³⁶Ar in the s1/2–d3/2–f7/2 shell model with a Gaussian force, spin 0

³⁶Ar is modelled as four protons and four neutrons outside an inert ²⁸Si core, in the finite basis of the orbits 1s1/2, 0d3/2 and 0f7/2 at ε = 0, 1.3 and 3.6 MeV. They interact only through the force v exp(−r₁₂²/(0.8 b)²), for oscillator orbitals of length b, with v = −40, −40, 8 and 8 MeV in triplet-even, singlet-even, triplet-odd and singlet-odd states. Bound E, the lowest of the 1,889 levels with spin I = 0 and either parity.

Bounds are rounded outwards (lower ones down, upper ones up). Gaps come from the printed numbers, and each set of other percentages is rounded to sum to 100%, counting any unlisted rest.

Some diagonal elements of the interaction V, in MeV:
d3/2–d3/2, J = 0…3: −1.38, −1.04, −0.32, −1.54
d3/2–f7/2, J = 2…5: −2.13, −0.99, −0.59, −1.46 (T = 0) and 0.24, −0.15, 0.07, −1.19 (T = 1)
f7/2–f7/2, J = 0…7: −1.78, −0.91, −0.52, −0.62, −0.25, −0.65, −0.14, −1.55
Between J = 0 pairs in s1/2, d3/2, f7/2, V ≈ [−2.06, −0.62, −0.80; −0.62, −1.38, −1.65; −0.80, −1.65, −1.78].

Average over all determinants of protons (s1/2)² (d3/2)², neutrons (s1/2)² (d3/2)². Pair counts times means of the unrounded V, isospin 0 then 1, are 3·(−2.0580) + 3·(−2.0580) for s1/2–s1/2, 4·(−1.2587) + 12·(−0.3047) for s1/2–d3/2 and 2.5·(−1.3901) + 3.5·(−0.4958) for d3/2–d3/2. With Σε = 5.2, this centroid, taken without regard to spin, is −21.05.

H is the sum over 28 pairs of V + (ε₁ + ε₂)/7, whose lowest eigenvalues, with their (J, T), are at least −3.326 (0⁺, 1), −2.554 (1⁺, 0), −1.900 (1⁺, 0) and −1.433 (2⁻, 0). So E ≥ 28·(−3.326) ≥ −93.13. By Yang's bound one pair state holds at most 8·22/(2·28) = 22/7 pairs, so filling the multiplets gives E ≥ (66/7)·(−3.326) + (66/7)·(−2.554) + (64/7)·(−1.900) ≥ −72.82.

Minimizing ⟨H⟩ over two-body density matrices that obey necessary conditions gives a lower bound. Coupled to good angular momentum, the matrix has 47 entries, with ⟨I²⟩ = 0. D, Q and G require ⟨O†O⟩ ≥ 0 for O = aa, a†a† and a†a, and T1 and T2 require ⟨O†O + OO†⟩ ≥ 0 for a†a†a† and a†a†a, in blocks labelled by the rank, parity and isospin of O. Where a row's optimum clearly violates a block not yet imposed, one is named.
conditions | blocks, largest size | E ≥ | gap | violated eigenvalue | time
D | 18, 4 | −76.05 | 1027% | G(1⁺, 0): −6.2 | 30 ms
DQ | 36, 4 | −73.29 | 970% | G(1⁺, 0): −3.3 | 50 ms
DG | 42, 5 | −27.83 | 39% | Q(1⁺, 0): −0.011 | 90 ms
DQG | 60, 5 | −27.83 | 39% | T2(3/2⁺, 1/2): −0.092 | 0.1 s
+T1 | 93, 13 | −27.81 | 39% | T2(3/2⁺, 1/2): −0.079 | 0.3 s
+T2 | 132, 38 | −26.20 | 5.5% | – | 0.9 s
From above, diagonalization in the better parity sector (42,715 states, 2 s) gives −25.93. So −26.20 ≤ E ≤ −25.93 MeV, with the lower bound from the +T2 row, whose own certificate isn't printed. Gaps to that upper bound are shares of 4.88 MeV, the trial state's gain below the centroid.

In the trial state, the DQG certificate's squares make up its gap of 1.90 MeV (G 75%, D 24%, Q 1%). Of its 24 G blocks, these matter most. Listed, from unrounded values, are the lowest eigenvalue at the DQ optimum, the MeV lost if the block is dropped, its squares' value in the trial state, and the main transitions in its leading square (where that is well determined).
block | eigenvalue | loss | value | transitions
(0⁺, 1) | −0.41 | 9.3 | 0.06 | 58% f7/2→f7/2, 25% d3/2→d3/2, 17% s1/2→s1/2
(1⁺, 0) | −3.28 | 2.6 | 0.10 | –
(1⁺, 1) | −0.86 | 2.0 | 0.47 | 46% f7/2→f7/2, 19% d3/2→s1/2, 18% d3/2→d3/2
(3⁻, 0) | −1.14 | 1.1 | 0.25 | 78% f7/2→s1/2, 12% f7/2→d3/2, 6% d3/2→f7/2
(3⁺, 0) | −1.71 | 0.35 | 0.10 | 96% f7/2→f7/2
(2⁻, 1) | −0.12 | 0.28 | 0.20 | 92% f7/2→d3/2, 8% d3/2→f7/2
(5⁻, 0) | −0.83 | 0.21 | 0.09 | 83% f7/2→d3/2, 17% d3/2→f7/2
(2⁺, 0) | −2.40 | 0.17 | 0.07 | 90% d3/2→s1/2, 9% s1/2→d3/2

The orbits' occupations (uncertified), and the number of pairs in the fullest J = 0 isotriplet:
optimum | s1/2 | d3/2 | f7/2 | pairs
DQ | 2.59 | 2.29 | 3.12 | 20.64
DQG | 3.54 | 3.39 | 1.07 | 3.15
+T1 | 3.56 | 3.39 | 1.05 | 3.15
+T2 | 3.78 | 3.64 | 0.59 | 2.95
diagonalization | 3.82 | 3.66 | 0.53 | 2.98

With ⟨H⟩ ≤ −25.92 (just above the upper bound) added, the last rung proves that the lowest state has, on average, 3.46 to 3.96 nucleons in s1/2, 3.19 to 4.03 in d3/2 and 0.25 to 1.03 in f7/2.